Two proposed lower bounds for three attracting masses, 3, 3 and 5

In the 3D continuum (ħ = 1), three particles with masses 3, 3 and 5 have
H = p₁²/6 + p₂²/6 + p₃²/10 − 1/r₁₂ − 5/r₁₃ − 3/r₂₃.
E is the bottom of the spectrum at zero total momentum, with no exchange symmetry imposed.
Test these claims.
(a) The local energy of exp(−3r₁₂/2 − 75r₁₃/8 − 45r₂₃/8) is −261/8 − (75/16)·cos θ₁ − (45/16)·cos θ₂ − (675/64)·cos θ₃, with θᵢ the angle at i. A triangle's cosines sum to at most 3/2, at 60°, so E ≥ −261/8 − (75/16 + 45/16 + 675/64)/2.
(b) The local energy of exp(−3r₁₂/4 − 75r₁₃/16 − 45r₂₃/16) is at least its value for a large triangle, where the 1/r terms vanish and no cosine exceeds 1: E ≥ (−3/4 − 375/16 − 135/16 − 75/16 − 45/16 − 675/64)/4.

Final and intermediate bounds are rounded outwards (lower ones down, upper ones up) unless marked otherwise, with their coefficients rounded in the safe direction. The gap comes from the printed bounds.

1. A trial state. Any state's mean energy bounds E from above. Put r₁₂ = x + y, r₁₃ = x + z, r₂₃ = y + z, with volume r₁₂r₁₃r₂₃ dx dy dz. For the weight exp(−αx − βy − γz), let Π = αβγ. In units of 1/Π³, the overlap (the integral of 1) is 2(α + β + γ)(αβ + αγ + βγ) − 4Π, and the integral of 1/r₁₂ is 2α²β² + (α + β + γ)Π. By parts, ψ = e^(−F) has ⟨p²⟩ = ⟨∇²F⟩/2. Take ψ = exp(−r₁₂ − 7r₁₃/2 − 2r₂₃).
ψ² has (α, β, γ) = (9, 6, 11), Π = 594 and overlap 2·26·219 − 4·594 = 9012. 1/r₁₂ gives 2·54² + 15444 = 21276, 1/r₁₃ gives 2·99² + 15444 = 35046 and 1/r₂₃ gives 2·66² + 15444 = 24156.
Then p₁² gives 21276 + (7/2)·35046 = 143937, p₂² gives 21276 + 2·24156 = 69588 and p₃² gives (7/2)·35046 + 2·24156 = 170973. The kinetic energy is (1/6)·143937 + (1/6)·69588 + 0.1·170973 = 52684.8 and the net attraction is 21276 + 5·35046 + 3·24156 = 268974.
Multiplying the exponents by λ gives ⟨H⟩ ≤ 5.8461λ² − 29.846λ. At λ ≈ 2.553, E ≤ −29.846²/(4·5.8461) ≤ −38.09.

2. A bound that holds. Each of these momenta is conjugate to its pair's separation, and is squared using p₁ + p₂ + p₃ = 0:
k₁₂ = p₁/3 − 2p₂/3, k₁₂² = p₁²/3 + 2p₂²/3 − 2p₃²/9
k₁₃ = 2p₁/3 − p₃/3, k₁₃² = 2p₁²/3 − 2p₂²/9 + p₃²/3
k₂₃ = 5p₂/6 − p₃/6, k₂₃² = −5p₁²/36 + 5p₂²/6 + p₃²/6
The kinetic energy is at least 9k₁₂²/112 + 30k₁₃²/119 + 69k₂₃²/340, term by term:
p₁²: (1/3)(9/112) + (2/3)(30/119) − (5/36)(69/340) = 1/6
p₂²: (2/3)(9/112) − (2/9)(30/119) + (5/6)(69/340) = 1/6
p₃²: −(2/9)(9/112) + (1/3)(30/119) + (1/6)(69/340) = 0.1
As ak² − g/r ≥ −g²/(4a), E ≥ −(1/(9/112) + 25/(30/119) + 9/(69/340))/4 ≥ −38.99.

3. The claims.
(a) comes to −41.64 (rounded up). That's true, as E ≥ −38.99, but the argument fails. With unequal weights the equilateral triangle isn't the worst: the cosine terms reach 675/64 + 75/16 − 45/16 ≈ 12.42, not 9.023.
(b) comes to −12.67 (rounded down), and is false: the trial state lies at least 25.42 below it. Those exponents are half the cusp values, so −1/(2r₁₂) − 5/(2r₁₃) − 3/(2r₂₃) is left over and the local energy has no lower bound.

Result: −38.99 ≤ E ≤ −38.09. The gap is 2.4% of the trial state's total binding, 38.09.